Lattice gas on the stretched triangular lattice, with a hard core, V₂, V₃ and V₄

The infinite stretched triangular lattice consists of the integer points (x, y) with x + y even, with metric R² = x² + 5y². Each site has an occupation n = 0 or 1, and H = Σ V nᵢnⱼ, counting each pair once, with couplings labelled by symmetry class. No two particles may form a pair of class 1.

class | R² | example | pairs per site
1 | 4 | (0,0) to (2,0) | 1
2 | 6 | (0,0) to (1,1) | 2
3 | 14 | (0,0) to (3,1) | 2
4 | 16 | (0,0) to (4,0) | 1

Bound the least energy per site E₀ at each density θ from 0 to close packing, for (V₂, V₃, V₄) = (−12, 4, 3), (5, 5, −2), (6, 3, 1) and (10, 11, 9).

With spatial averages θ = ⟨n⟩ and P = ⟨nᵢnⱼ⟩, the energy per site is E = 2V₂P₂ + 2V₃P₃ + V₄P₄. An inequality that holds in every state of a small cluster can be averaged over all the cluster's symmetry images. That makes it a linear constraint on these moments in any configuration, periodic or not. Below, a, b, c, … are the values on a cluster's sites, in order, and brackets give the classes of their pairs. Coexisting domains of two structures attain the chord between their points (θ, E). Kanamori's method proves a chord to be E₀ by writing E minus the chord as a sum of nonnegative terms.

For (−12, 4, 3), E = −24P₂ + 8P₃ + 3P₄. A search of periodic cells suggests these structures, with moments (θ, P₂, P₃, P₄):
I: the empty lattice; (0, 0, 0, 0); E = 0
II: particles only where x − y ≡ 0 mod 3 (3-site cell); (1/3, 1/6, 0, 0); E = −4
III: particles only where x ≡ 0, 1 mod 5 (5-site cell); (2/5, 1/5, 0, 1/5); E = −21/5
IV: particles only where x − y ≡ 0 mod 4 (2-site cell); (1/2, 1/4, 1/4, 1/2); E = −5/2

On the triangle a (0,0), b (2,0), c (1,1) [ab excluded; ac, bc in class 2], the integer N = a+b−c has ⟨N⟩ = θ and ⟨N²⟩ = 3θ − 4P₂, so N(N−1) ≥ 0 gives L₁ = θ − 2P₂ ≥ 0.
Chord I–II is exact, as E + 12θ = 12L₁ + 8P₃ + 3P₄ ≥ 0.
On the straight row a (−2,0), b (0,0), c (2,0) [ab, bc excluded; ac in 4], (a+b+c−1)(a+b+c−2) ≥ 0 gives L₂ = 1 − 3θ + P₄ ≥ 0.
Chord II–III is exact, as E − (−3θ − 3) = 12L₁ + 3L₂ + 8P₃ ≥ 0.
On (0,0), (4,0), (1,1) [ac in 2; bc in 3; ab in 4], (b+c−a)(b+c−a−1) ≥ 0 gives L₃ = θ − P₂ + P₃ − P₄ ≥ 0.
Chord III–IV is exact, as E − (17θ − 11) = 8L₁ + 11L₂ + 8L₃ ≥ 0.
On (0,0), (4,0) [in class 4], L₄ = ⟨b(1−a)⟩ = θ − P₄ ≥ 0.
Also 1/2 − θ = (1/2)L₂ + (1/2)L₄, so IV is close-packed.

So at chemical potential μ the ground state has θ = 1/3 for −12 < μ < −3 and θ = 2/5 for −3 < μ < 17. A linear program at fixed θ also bounds E₀, starting from the range that the one-site moment leaves each term alone (Fréchet's inequalities). The table gives its bound at the θ of II, III and IV as larger clusters are admitted, and the worst gap there, relative to |E| = 21/5 of III.

θ | 1/3 | 2/5 | 1/2 | gap
each term alone (Fréchet) | −8 | −48/5 | −12 | 226%
plus L on ≤ 3 sites | −4 | −21/5 | −5/2 | 0

For (5, 5, −2), E = 10P₂ + 10P₃ − 2P₄. The candidates are:
I: θ = 0, E = 0
V: particles only at (0,0), with periods (4,0), (2,2) (4-site cell); (1/4, 0, 0, 1/4); E = −1/2
III: θ = 2/5, E = 8/5
IV: θ = 1/2, E = 4

Chord I–V is exact, as E + 2θ = 2L₄ + 10P₂ + 10P₃ ≥ 0.
On the parallelogram a (0,0), b (2,0), c (−1,1), d (1,1) [ab, cd excluded; ac, ad, bd in 2; bc in 3], N = a+b+c+d has ⟨N⟩ = 4θ and ⟨N²⟩ = 4θ + 6P₂ + 2P₃, so (N−1)(N−2) ≥ 0 gives L₅ = 1 − 4θ + 3P₂ + P₃ ≥ 0.
Chord V–III is exact, as E − (14θ − 4) = 2L₃ + 4L₅ + 4P₃ ≥ 0.
Chord III–IV is exact, as E − (24θ − 8) = 6L₁ + 2L₃ + 8L₅ ≥ 0.
So θ = 1/4 for −2 < μ < 14 and θ = 2/5 for 14 < μ < 24. At θ = 1/2 the linear program's bound, with Fréchet's inequalities always kept, drops from 4 to −1 without L₅. No other single L matters there.

For (6, 3, 1), E = 12P₂ + 6P₃ + P₄. The candidates are:
I: θ = 0, E = 0
VI: particles only where x ≡ 0 mod 5 (5-site cell); (1/5, 0, 0, 0); E = 0
V: θ = 1/4, E = 1/4
III: θ = 2/5, E = 13/5
IV: θ = 1/2, E = 5

Chord I–VI is exact, as E = 12P₂ + 6P₃ + P₄ ≥ 0.
On a (−2,0), b (0,0), c (2,0), d (−1,1), e (1,1) [ab, bc, de excluded; ad, bd, be, ce in 2; ae, cd in 3; ac in 4], N = a+b+c+d+e has ⟨N⟩ = 5θ and ⟨N²⟩ = 5θ + 8P₂ + 4P₃ + 2P₄, so (N−1)(N−2) ≥ 0 gives L₆ = 1 − 5θ + 4P₂ + 2P₃ + P₄ ≥ 0.
Chord VI–V is exact, as E − (5θ − 1) = L₆ + 8P₂ + 4P₃ ≥ 0.
Chord V–III is exact, as E − ((47/3)θ − 11/3) = (8/3)L₅ + L₆ + (4/3)P₃ ≥ 0.
Chord III–IV is exact, as E − (24θ − 7) = (5/2)L₂ + (3/2)L₃ + (9/2)L₅ ≥ 0.
So θ = 1/5 for 0 < μ < 5, θ = 1/4 for 5 < μ < 47/3 and θ = 2/5 for 47/3 < μ < 24. At θ = 1/2 the linear program's bound drops from 5 to 9/2 without L₂ and 7/2 without L₅. No other single L matters there.

For (10, 11, 9), E = 20P₂ + 22P₃ + 9P₄. The candidates are:
I: θ = 0, E = 0
VI: θ = 1/5, E = 0
II: θ = 1/3, E = 10/3
III: θ = 2/5, E = 29/5
IV: θ = 1/2, E = 15

Chord I–VI is exact, as E = 20P₂ + 22P₃ + 9P₄ ≥ 0.
Chord VI–II is exact, as E − (25θ − 5) = 5L₆ + 12P₃ + 4P₄ ≥ 0.
Chord II–III is exact, as E − (37θ − 9) = 4L₂ + 5L₆ + 12P₃ ≥ 0.
Chord III–IV is exact, as E − (92θ − 31) = (41/2)L₂ + (23/2)L₃ + (21/2)L₅ ≥ 0.
So θ = 1/5 for 0 < μ < 25, θ = 1/3 for 25 < μ < 37 and θ = 2/5 for 37 < μ < 92. At θ = 1/2 the linear program's bound drops from 15 to 21/2 without L₂ and 23/2 without L₅. No other single L matters there.

The searches whose results were kept took under 0.01 s, with candidate clusters and inequalities already listed.